Bose–Hubbard model on the honeycomb lattice with second neighbours at fixed chemical potential: moment bootstrap

Each site of the infinite honeycomb lattice with second neighbours (short bonds to first and long bonds to second neighbours) holds any number of bosons, n = b†b. A site has 3 short bonds and 6 long bonds.
H = −Σ_short (b_i†b_j + h.c.) − ½ Σ_long (b_i†b_j + h.c.) + 15 Σ n_i(n_i − 1) − 12 Σ n_i.
Bound e, the lowest energy per site over all particle numbers.

Bounds and proved ranges are rounded outwards (lower ends down, upper ends up). Gaps come from the rounded bounds.

For a first lower bound, dropping (b_i − b_j)†(b_i − b_j) ≥ 0 from every bond leaves 15n(n − 1) − 18n on each site. For n = 0, 1, 2, … this convex function starts 0, −18, −6, 36, so e ≥ −18.

Trial states give the upper bounds −12.100 from a mean-field product with ⟨n⟩ = 1.00 and |⟨b⟩| = 0.47; −12.193 from a product of clusters of 4 sites. A pair gas starts from n = 1 everywhere, with energy −12. Exciting a bond to the normalized first-order correction to its two sites costs Δ = 30, with matrix element τ = 2 and 1 on short and long bonds. Let ψ be the square root of a distribution that excites disjoint bonds with weight y² each, y = 0.064 and 0.032. As ψ ≥ 0 and no off-diagonal element of H is positive, other hops can be dropped, and a bond that is excited with probability w adds at most w(Δ − 2τ/y). The monomer–dimer recursion gives w ≥ 0.003966 and 0.0009887. With 3/2 and 3 bonds per site that adds at most −0.289, so e ≤ −12.289.

The bootstrap works with the moments of a large periodic lattice's ground state, which stays a ground state when averaged over the space group, complex conjugation and the global phase. Let 1 be a neighbour of site 0 across a short bond and 2 be a neighbour across a long bond, and average over the choices. Then
e = −12⟨n⟩ + 15⟨b†²b²⟩ − 3⟨b₀†b₁⟩ − 3⟨b₀†b₂⟩.
Minimizing this under constraints that the ground state obeys gives a lower bound. For any operators O, the matrix ⟨O†O′⟩ is positive (positivity), and ⟨[H, O]⟩ = 0 (stationarity). As no O can lower the energy, the matrix G(O, O′) = ½⟨O†[H, O′] + O′†[H, O]⟩ is positive too (stability). For example,
G(b, b) = 12⟨n⟩ − 30⟨b†²b²⟩ + 3⟨b₀†b₁⟩ + 3⟨b₀†b₂⟩
G(b†, b†) = −12 + 48⟨n⟩ + 30⟨b†²b²⟩ − 3⟨b₀†b₁⟩ − 3⟨b₀†b₂⟩
G(n, n) = 3⟨b₀†b₁⟩ + 3⟨b₀†b₂⟩
G(b², b²) = −6⟨b†²b²⟩ − 60⟨b†³b³⟩ + 6⟨b₀†²b₀b₁⟩ + 6⟨b₀†²b₀b₂⟩
G(b†b², b†b²) = −18⟨b†²b²⟩ − 78⟨b†³b³⟩ − 30⟨b†⁴b⁴⟩ + 6⟨b₀†²b₀b₁⟩ + 6⟨b₀†²b₀b₂⟩ + 3⟨b₀†³b₀²b₁⟩ + 3⟨b₀†³b₀²b₂⟩
G(b†², b†²) = 12 + 384⟨n⟩ + 366⟨b†²b²⟩ + 60⟨b†³b³⟩ − 12⟨b₀†b₁⟩ − 12⟨b₀†b₂⟩ − 6⟨b₀†²b₀b₁⟩ − 6⟨b₀†²b₀b₂⟩
G(b, b†b²) = −18⟨b†²b²⟩ − 30⟨b†³b³⟩ + 3⟨b₀†²b₀b₁⟩ + 3⟨b₀†²b₀b₂⟩

The first rung is positivity for the operators 1, b₀², b₀³, and b, b† and n on site 0 and its 9 neighbours. Later rungs add stationarity and stability, which grow with the moments in use, and these groups of operators with their adjoints (not counting any that the first rung has):
hops (18 operators): b_i†b_j, n_j on bonds at site 0
cubics (92 operators): b_i, n_i b_i, n_i b_j, b_i†b_j² on the hops' bonds
pairs (37 operators): b_i², b_i b_j there
quartics (55 operators): b_i†²b_i², b_i†²b_i b_j, n_i n_j there
integers: ⟨O†(n₀ − m)(n₀ − m − 1)O′⟩ is positive, for m = 0…3 and O of degree 2 or less
Each dual certificate is checked in interval arithmetic. Its residual is controlled by a priori bounds ⟨b†ᵏbᵏ⟩ ≤ 1.6, 0.97, 0.32, 0.17, … for k = 1, 2, …, which follow from G(bᵏ, bᵏ) ≥ 0.

Each row keeps the earlier constraints. Where there was a choice, the first column shows the gap that each candidate would leave, and the best was taken. Gaps to −12.289 are relative to the size of the best trial state's retained hopping energy, which is 0.557.
gap if added | added | moments | largest matrix | e ≥ | gap | seconds (other candidates excluded)
– | first rung | 15 | 11 | −18.151 | 1052% | 0.02
– | stationarity and stability | 27 | 11 | −18.151 | 1052% | 0.04
hops 155%, cubics 150%, pairs 1051%, quartics 690%, integers 1025% | cubics | 179 | 56 | −13.125 | 150% | 0.2
hops 99%, pairs 143%, quartics 96%, integers 91% | integers | 314 | 56 | −12.796 | 91% | 0.6
hops 79%, pairs 91%*, quartics 87% | hops | 453 | 56 | −12.730 | 79% | 2
pairs 79%*, quartics 67% | quartics | 2051 | 84 | −12.664 | 67% | 20
– | pairs | 2051 | 84 | −12.661 | 67% | 27
The last rung has 117 stationarity equations. Its gap is 139% without stability, 83% without hops, 79%* without quartics, 74% without cubics, 68% without integers and still 67% without pairs or without stationarity. An asterisk means that the solver stalled short of the optimum, and the entry is the best that was certified with those constraints or some of them.

Some optimal moments of the first and last rungs follow. They are uncertified, and quantities at an optimum use their unrounded values. Extremizing a moment on the last rung, with the energy held below the best trial state's, proves a range for it. A dash marks a first-rung moment that isn't in e, or a range that wasn't calculated.
moment | first rung | last rung | proved range
⟨n⟩ | 1.10 | 0.99 | 0.93 to 1.05
⟨b†²b²⟩ | 0.11 | 0.08 | 0.01 to 0.16
⟨b₀†b₁⟩ | 1.10 | 0.35 | 0.13 to 0.45
⟨b₀†b₂⟩ | 1.100 | 0.321 | –
⟨n₀n₁⟩ | – | 0.972 | –
⟨b†³b³⟩ | – | 0.002 | –
At the last optimum, G(b, b†b²)² ≤ G(b, b) G(b†b², b†b²) reads 0.475² ≤ 11.4 × 0.574. The bounds leave open whether the density is exactly 1. In all, −12.661 ≤ e ≤ −12.289. Fitted to the last rung's moments, the operator A ≈ b₀ + 4.85n₀b₀ − 0.17 Σ_short b_j − 0.014 Σ_long b_j + 0.088n₀ Σ_short b_j + 0.066n₀ Σ_long b_j − 0.67 Σ_short n_j b_j − 0.88 Σ_long n_j b_j has ⟨A†A⟩ = 0.00025 before rounding, against 0.99 for its first term alone, so its square is a nearly tight constraint.

With stationarity, stability, cubics, integers and hops added, at other chemical potentials (leaving out −27, where the solver stalled):
coefficient of Σ n | e ≥ | trial state's e | ⟨n⟩
3 | −0.66 | −0.50 | 0.22 to 0.46
−9/2 | −5.53 | −5.11 | 0.70 to 1.00
−39/2 | −20.83 | −20.10 | 1.00 to 1.32